5 + 7 unequal charges on the sphere S² with the Gaussian core exp(−3r²)

12 classical particles lie on the unit sphere in ℝ³: 5 of kind A with charge q = 1 and 7 of kind B with charge q = 3. A pair at chord distance r has the energy qq′ times exp(−3r²). Enclose the lowest total energy E₀.

Bounds are rounded outwards (lower ones down, upper ones up). Unless stated otherwise, gaps come from the printed bounds.

With t = x·y = 1 − r²/2, two unit charges have f(t) = exp(6t − 6). The zonal polynomials of S² are P₁ = t, P₂ = (3t² − 1)/2, P₃ = (5t³ − 3t)/2, P₄ = (35t⁴ − 30t² + 3)/8, … By the addition theorem, Σ_ij z_i z_j P_k(t_ij) ≥ 0 for any weights z.

First take z = q. Then any h = Σ c_k P_k ≤ f with c₁, c₂, … ≥ 0 gives E₀ ≥ [676c₀ − 68h(1)]/2, as Σq = 26 and Σq² = 68. That is the Delsarte–Yudin problem for M = 169/17 ≈ 9.941 equal particles. If their low multipoles vanished, a particle's partners would have Σ t^j = M⟨t^j⟩ − 1, with the uniform average ⟨t^j⟩, that is −1, 2.3137, −1, 0.9882, −1, … The best h of degree m touches f at the nodes t of their Gauss or Radau rule, with weights w, and proves 34 Σ w f. The table uses the unrounded t and w.
m | t (w) | f(t) | lower bound
1 | −0.112 (8.94) | 0.001267 | 0.38
2 | −1 (2.13), 0.165 (6.81) | 6.144×10⁻⁶, 0.006688 | 1.54
3 | −0.668 (3.97), 0.331 (4.98) | 4.510×10⁻⁵, 0.01808 | 3.06
4 | −1 (0.54), −0.564 (3.75), 0.355 (4.65) | 6.144×10⁻⁶, 8.419×10⁻⁵, 0.02083 | 3.306

A single h touches f at the same t for all pairs, whatever their charges. Instead give pairs of the kinds a and b their own h_ab = c_ab + Σ G_k[a, b] P_k ≤ f. If the matrices G_k are positive semidefinite, each multipole term T_k = ½ Σ_ij q_i q_j G_k[a_i, a_j] P_k(t_ij) is nonnegative, and E is a constant plus Σ_pairs qq′(f − h_ab) + Σ T_k. A certificate of degree 4, checked in interval arithmetic, is
h_AA = 0.058376 + 0.16804 P₁ + 0.18073 P₂ + 0.13927 P₃ + 0.06821 P₄
h_AB = 0.04546 + 0.11112 P₁ + 0.11216 P₂ + 0.07069 P₃ + 0.02419 P₄
h_BB = 0.031647 + 0.07349 P₁ + 0.06961 P₂ + 0.03639 P₃ + 0.00858 P₄
The G_k pass an exact positivity test, with determinants 1.6×10⁻⁶, 7.5×10⁻⁷, 7.1×10⁻⁵, 8.6×10⁻⁸. The constant is qq′c_ab for each pair, less ½q² Σ_k G_k[a, a] for each particle:
E₀ ≥ 10 × 0.058376 + 105 × 0.04546 + 189 × 0.031647 − 2.5 × 0.55625 − 31.5 × 0.18807 = 4.023513.

Semidefinite programs give the best certificates. The middle columns are the dual optimum's nearest shell with at least 0.05 partners, as t (partners), and are uncertified.
degree | A around A | A around B | B around B | lower bound | seconds
1 | −0.003 (4) | −0.07 (5) | −0.137 (6) | 0.40 | 0.07
2 | 0.324 (3.72) | 0.225 (3.51) | 0.128 (4.74) | 1.66 | 0.1
4 | 0.658 (2.74) | 0.449 (1.79) | 0.305 (3.6) | 4.024 | 0.1
5 | 0.673 (2.42) | 0.455 (1.81) | 0.307 (3.58) | 4.072 | 0.1
9 | 0.656 (2.77) | 0.459 (1.54) | 0.325 (3.58) | 4.137 | 0.2
16 | 0.655 (2.83) | 0.458 (1.51) | 0.326 (3.6) | 4.138 | 0.5

The best of 800 numerical descents (point group Cs) has its nearest pairs in these ranges (up to four in a row).
pairs | t (partners) | energy of all such pairs
A around A | 0.7 (0.8), 0.63 (0.8), 0.55 to 0.54 (1.2), −0.13 (0.8) | 0.746
A around B | 0.52 to 0.46 (1.29), 0.39 (0.29), −0.06 to −0.08 (0.43), −0.23 (0.29) | 1.471
B around B | 0.38 to 0.28 (3.43), −0.43 (0.57), −0.64 to −0.7 (1.71), −0.88 (0.29) | 2.030
So 4.138 ≤ E₀ ≤ 4.247. Relative to the upper bound, the gap is 22% with a single h of degree 4, and with matrices 91% at degree 1, 61% at 2, 5.3% at 4, 4.1% at 5, 2.6% at 9 and 2.6% at 16.

From unrounded values, the last gap comes from f − h on BB pairs (21%), f − h on AB pairs (19%), T₃ (18%), T₆ (13%) and other terms, each no larger (29% in all). In the degree-16 certificate, the top eigenvectors of G₁, G₂, …, times the charges, weight a B 1.88, 1.72, 1.4, 0.88, 0.17, −0.65, −2.57 times as much as an A, against the charge ratio 3.